Four quantum particles joined as a network of 5 bonds: bounds from springs

Four distinguishable particles of mass 1, except that number 4 has mass 10, move in the two-dimensional continuum at zero total momentum. They are bonded along 12, 13, 14, 23, 34, and H = Σpᵢ²/2mᵢ + Σ_bonds v(r), with ħ = 1. Bound the ground-state energy E for v = −1/r and v = r⁴.

Bounds are rounded outwards (lower ones down, upper ones up), and the constants in their formulas in the safe direction; error margins can move even an exact value by one in its last digit. Percentages come from the printed numbers.

If the kinetic energy is at least Σap², with each p conjugate to its bond, then E is at least the sum of the lowest levels e(a) of ap² + v. The naive split divides each particle's 1/2m equally among its bonds. Any springs kr²/2 on the bonds give a split that wastes nothing: if their ground state has ⟨r²⟩ = D on a bond, then a = kD²/2 and p = Σₗ⟨rₗ·r⟩pₗ/⟨r²⟩ (optimized Hall–Post). In the tables D, a and e are rounded down in turn, and sums count each bond of a row. For k = 1 the normal modes' z = ω² solve (z − 4)(5z² − 21z + 13) = 0, and are 0.7546, 3.445, 4, so Σω = ΣD ≈ 4.725.
bonds | naive a | D | a
12, 23 | 1/6 + 1/4 = 5/12 | 1.09636 | 0.60100
13 | 1/6 + 1/6 = 1/3 | 0.99999 | 0.49999
14, 34 | 1/6 + 1/40 = 23/120 | 0.76607 | 0.29343

For v = −1/r, scaling gives e(a) = −1/a. The best springs obey k ∝ 1/D^(3/2), solved by iteration (0.03 s) and rounded.
bond | naive e | e at k = 1 | tuned k | D | a | e
12 (×2) | −2.4000 | −1.6639 | 0.34 | 1.7449 | 0.5175 | −1.9324
13 | −3.0000 | −2.0001 | 0.54 | 1.2856 | 0.4462 | −2.2412
14 (×2) | −5.2174 | −3.4080 | 1 | 0.8498 | 0.3610 | −2.7701
Summing over bonds gives E ≥ −18.2348 (naive), −12.1439 (k = 1) and −11.6462 (tuned k). Parabolas α + 2.64 kr²/2 that touch v lie above it, so envelope theory gives Σα + Σω ≤ −8.7283 + 3.5806 × √2.64, and E ≤ −2.9105. A Gaussian with variances sD has ⟨H⟩ ≤ 0.89515/s − 5.7219/√s, so E ≤ −9.1437 at s = 0.0979. Write it as exp(−ρ²/4s). Any function of this hyperradius ρ sees at most −0.59677∇² − 12.174/ρ in 6 dimensions, the operator that reproduces those terms, so E ≤ −9.9338. A sum of 50 Gaussians reaches −10.6544 (3.8 s).
Thus −11.6462 ≤ E ≤ −10.6544. Relative to the best upper bound, the three splits fall short by 71%, 14% and 9.3%, and the envelope misses by 73%. Tuning the springs closes 33% of the gap left at k = 1.

For v = r⁴, scaling gives e(a) ≥ 2.34482 a^(2/3). The best springs obey k ∝ D, solved by iteration (0.03 s) and rounded.
bond | naive e | e at k = 1 | tuned k | D | a | e
12 (×2) | 1.3080 | 1.6699 | 1 | 1.11162 | 0.61784 | 1.7009
13 | 1.1272 | 1.4771 | 0.94 | 1.04828 | 0.51647 | 1.5094
14 (×2) | 0.7794 | 1.0354 | 0.76 | 0.85012 | 0.27462 | 0.9906
Summing over bonds gives E ≥ 5.3020 (naive), 6.8877 (k = 1) and 6.8924 (tuned k). Parabolas α + 2.71 kr²/2 that touch v lie below it, so envelope theory gives Σα + Σω ≥ −1.8539 + 4.5008 × √2.71, and E ≥ 5.5553. A Gaussian with variances sD has ⟨H⟩ ≤ 1.1253/s + 40.127 s², so E ≤ 7.0000 at s = 0.241. Functions of its hyperradius see at most −0.75020∇² + 0.83598 ρ⁴ in 6 dimensions, so E ≤ 6.9440. A sum of 50 Gaussians reaches 6.9246 (1.2 s).
Thus 6.8924 ≤ E ≤ 6.9246. Relative to the best upper bound, the three splits fall short by 23%, 0.53% and 0.47%, and the envelope misses by 20%. Tuning the springs closes 13% of the gap left at k = 1.